Weighted clusters for the spin-1/2 Heisenberg model in a field on a bond-depleted face-centred cubic lattice, J = (1, 0.8, 1, 0.5), h = 1.2

Spins 1/2 sit on an infinite face-centred cubic lattice with 1/8 of its bonds removed. Its 3D cell has four sites (A1, A2, B, C), and B(0,−1,0) is B shifted by (0,−1,0) cells. Each cell's 21 bonds form four symmetry classes:
class 1, J₁ = 1: A1–B, A1–B(0,−1,0), A1–B(1,−1,0), A2–B, A2–B(−1,0,0), A2–B(0,−1,0) (making sheets)
class 2, J₂ = 0.8: A1–C, A1–C(1,0,0), A1–C(1,−1,0), A2–C(0,0,1), A2–C(1,0,1), A2–C(0,1,1) (making sheets)
class 3, J₃ = 1: A1–A1(1,0,0), A1–A1(0,1,0), A1–A1(1,−1,0), A2–A2(1,0,0), A2–A2(0,1,0), A2–A2(1,−1,0) (making sheets)
class 4, J₄ = 0.5: B–B(1,0,0), B–B(0,1,0), B–B(1,−1,0) (making sheets)
H = Σ J Sᵢ·Sⱼ − h Σ Sᶻᵢ counts each bond once, with h = 1.2 and ħ = 1. Bound the ground-state energy per site, e.

Bounds are rounded outwards (lower ones down, upper ones up), and the levels in the term-by-term sum down. Unless stated otherwise, gaps and percentages come from the printed numbers.

Let c₁, c₂, c₃, c₄ be the means of ⟨S·S⟩ over each class and m(A), m(B), m(C) those of ⟨Sᶻ⟩ over each letter's sites. Then e = 1.5 c₁ + 1.2 c₂ + 1.5 c₃ + 0.375 c₄ − 0.6 m(A) − 0.3 m(B) − 0.3 m(C). Let each bond take the field (2/19)|J| from an A site, (2/15)|J| from a B site and 0.25 |J| from a C site. One bond splits by its total Sᶻ, with levels −0.25 ± √(0.5² + (4/285)²), 149/1140, 421/1140 in class 1; −0.2 ± √(0.4² + (11/190)²), 11/190, 13/38 in class 2; −0.75, 0.25, 11/76, 27/76 in class 3; −0.375, 0.125, 7/120, 23/120 in class 4. Term by term, e ≥ −(3/2) × 0.7502 − (3/2) × 0.6042 − (3/2) × 0.75 − (3/4) × 0.375 > −3.4379.

Any state bounds e from above. These repeat a unit along the given cell vectors, perhaps with commuting or disjoint gates on top, so that interval arithmetic can evaluate them on the infinite lattice.
optimized unit | repeated by | e ≤
eight unentangled spins | (1,0,0) (1,−2,0) (0,1,1) | −0.4977
eight spins with 42 commuting gates exp(−iθSᶻSᶻ), one a bond, in local axes | (1,0,0) (1,−2,0) (0,1,1) | −0.6325
one 16-site cluster | (2,0,0) (1,0,1) (0,2,0) | −0.5976
one 16-site cluster joined by four 4-site gates | (2,0,0) (1,1,1) (0,2,0) | −0.6304

For Anderson's cluster bound, spread one cell's total couplings, 6 for c₁, 4.8 for c₂, 6 for c₃, 1.5 for c₄, −2.4 for m(A), −1.2 for m(B) and −1.2 for m(C), over the matching terms in a cluster, to make an operator W. Averaged over its symmetry copies, ⟨W⟩ = 4e in the ground state, so e ≥ λ/4 for its lowest eigenvalue λ. The weights can be tuned, and other terms added with weights that cancel over equivalent places, since neither changes that average. These are five of 38 clusters tried with tuned weights, each the best trade-off of bound and simplicity in its size range, except IV, picked as a weaker contrast:
I, A1 with six of its twelve neighbours: A1, B, B(0,−1,0), B(1,−1,0), A1(0,−1,0), A1(1,−1,0), C(1,−1,0)
II, A1 with eight of its twelve neighbours: A1, B, B(0,−1,0), B(1,−1,0), A1(0,−1,0), A1(1,−1,0), C(1,−1,0), A1(1,0,0), A1(−1,0,0)
III, A1 with ten of its twelve neighbours and one further site: A1, B, B(0,−1,0), B(1,−1,0), A1(0,−1,0), A1(1,−1,0), C(1,−1,0), A1(1,0,0), A1(−1,0,0), A1(0,1,0), A1(−1,1,0), B(1,−2,0)
IV, a class-3 triangle with nine of its 22 neighbours: A1, A1(1,0,0), A1(1,−1,0), C(1,0,0), C(1,−1,0), C(2,−1,0), B, B(1,0,0), B(0,−1,0), B(2,−1,0), B(1,−2,0), B(2,−2,0)
V, A1 with its twelve neighbours and one further site: A1, B, B(0,−1,0), B(1,−1,0), A1(0,−1,0), A1(1,−1,0), C(1,−1,0), A1(1,0,0), A1(−1,0,0), A1(0,1,0), A1(−1,1,0), B(1,−2,0), C, C(1,0,0)

The table has certified lower bounds on e, with the number of free weights in brackets. The gap is from a row's best bound to the best trial state's energy, relative to that energy's magnitude, 0.6325.
cluster | sites | bonds by class | equal weights | tuned weights | added pair terms | added three-site terms | gap | seconds
I | 7 | 5+3+3+3 | −1.0948 | −0.9759 (7) | −0.9718 (17) | −0.9572 (36) | 51% | 0.5
II | 9 | 7+3+7+3 | −1.0961 | −0.8866 (11) | −0.8806 (31) | −0.8640 (92) | 37% | 2
III | 12 | 11+3+12+5 | −1.1019 | −0.8522 (19) | −0.8476 (67) | not run | 34% | 6
IV | 12 | 6+6+3+6 | −1.1741 | −1.0858 (1) | −1.0819 (3) | −1.0808 (8) | 71% | 2
V | 14 | 11+9+12+5 | −0.9262 | −0.7955 (23) | −0.7915 (93) | not run | 25% | 39
On V, tuned weights close 45% of the gap from −0.9262 and added pair terms 1.4%. The 9 sites of II beat the 12 of IV by 0.2168.

Number the sites of II from 1 to 9. Each row's terms share its weight evenly.
for | terms | equal weight | mean in a ground state of that W | tuned weight
c₁ | 1–2 | 6/7 | −0.330 | 0.98
c₁ | 1–3, 1–4 | 12/7 | −0.116 | 3.19
c₁ | 3–5, 4–6 | 12/7 | −0.605 | 1.03
c₁ | 3–9, 4–8 | 12/7 | 0.082 | 0.8
c₂ | 1–7 | 1.6 | −0.401 | 2.14
c₂ | 5–7, 6–7 | 3.2 | −0.176 | 2.66
c₃ | 1–5, 1–6 | 12/7 | 0.077 | 3
c₃ | 1–8, 1–9 | 12/7 | −0.336 | 1.6
c₃ | 5–6 | 6/7 | −0.205 | 0.69
c₃ | 5–9, 6–8 | 12/7 | −0.102 | 0.71
c₄ | 2–3, 2–4 | 1 | 0.028 | 0.89
c₄ | 3–4 | 0.5 | −0.214 | 0.61
m(A) | 1 | −0.48 | −0.315 | −1.61
m(A) | 5, 6 | −0.96 | −0.078 | −0.76
m(A) | 8, 9 | −0.96 | 0.458 | −0.03
m(B) | 2 | −0.4 | 0.458 | −0.3
m(B) | 3, 4 | −0.8 | 0.115 | −0.9
m(C) | 7 | −1.2 | 0.366 | −1.2
Equal weights let c₁ be −0.605 on 3–5 but 0.082 on the equivalent 3–9. Tuning gives these two terms the weights 0.52 and 0.40, and both means become −0.196 in a mixture of the tuned W's lowest states. For total Sᶻ = −5/2, −3/2, −1/2, 1/2, 3/2, W's lowest levels are −2.7416, −3.4836, −3.5476, −3.5469, −3.5456, and no other sector goes below the least of them. With these rounded weights, interval Cholesky factorization proves W ≥ −3.5476, so e ≥ −0.8869. The table's −0.8866 comes from a separate certificate, with the weights tuned to seven decimals.

That optimum still tells apart operators that the lattice makes equivalent. Added terms equalize the sets (a), (b) and (c) in turn, each the best of up to four tried, using five of the 20 further free weights.
set | added terms | mean just before its turn | weight
(a) | Sᶻ₁Sᶻ₆, Sᶻ₁Sᶻ₅ | −0.039 | 0.376
(a) | Sᶻ₁Sᶻ₈, Sᶻ₁Sᶻ₉ | −0.035 | 0.161
(a) | Sᶻ₅Sᶻ₆ | −0.049 | −0.168
(a) | Sᶻ₆Sᶻ₈, Sᶻ₅Sᶻ₉ | −0.065 | −0.369
(b) | Sᶻ₂Sᶻ₈, Sᶻ₂Sᶻ₉ | 0.046 | 0.2
(b) | Sᶻ₄Sᶻ₅, Sᶻ₃Sᶻ₆ | 0.010 | −0.2
(c) | SˣSˣ + SʸSʸ on 1–7 | −0.159 | −0.693
(c) | SˣSˣ + SʸSʸ on 5–7, 6–7 | −0.145 | 0.693
The 18 earlier weights are now 1.033, 3.182, 1.028, 0.757, 2.632, 2.168, 2.953, 1.522, 0.738, 0.787, 0.903, 0.597, −1.657, −0.715, −0.028, −0.3, −0.9, −1.2. With this rounding, W ≥ −3.5312, so e ≥ −0.8828, a gain of 0.0041. With unrounded weights, the three steps bring 42%, 27% and 31% of the gain. The table's −0.8806 comes from a separate certificate, with all 31 free weights tuned to seven decimals.

The best lower bound is the table's entry for V with added pair terms, whose certificate isn't printed. So −0.7915 ≤ e ≤ −0.6325, which is 0.1348 to 0.2938 below the unentangled state's −0.4977.
uncertified mean | optimum of cluster V | best trial state | difference × coefficient in e
c₁ | −0.2057 | −0.1345 | 0.1068
c₂ | −0.1678 | −0.0986 | 0.0830
c₃ | −0.0894 | −0.1060 | −0.0249
c₄ | −0.0054 | −0.0043 | 0.0004
m(A) | −0.0502 | −0.0635 | 0.0080
m(B) | 0.2257 | 0.2202 | 0.0017
m(C) | 0.3594 | 0.4132 | −0.0161
The last column adds up to 0.1589, which differs from cluster V's gap of 0.1590 owing to rounding.

Retuning cluster III, without added terms, at other values of h gives these bounds, beside some of its uncertified means:
h | e ≥ | m(A) | m(B) | m(C)
0.45 | −0.8022 | −0.02 | 0.08 | 0.12
0.7 | −0.8147 | −0.02 | 0.12 | 0.16
0.95 | −0.8315 | −0.03 | 0.16 | 0.20
1.45 | −0.8770 | −0.03 | 0.22 | 0.26
1.7 | −0.9066 | −0.02 | 0.26 | 0.30
2.2 | −0.9809 | −0.004 | 0.30 | 0.35
Used as a trial state at another h, the original ground state has energy e + (−0.5 m(A) − 0.25 m(B) − 0.25 m(C))(h − 1.2), which can't be below that row's bound. Since e ≤ −0.6325, h = 2.2 gives 0.5 m(A) + 0.25 m(B) + 0.25 m(C) ≤ (−0.9809 + 0.6325)/(−1) ≤ 0.349 and h = 0.45 gives 0.5 m(A) + 0.25 m(B) + 0.25 m(C) ≥ (−0.8022 + 0.6325)/0.75 ≥ −0.227.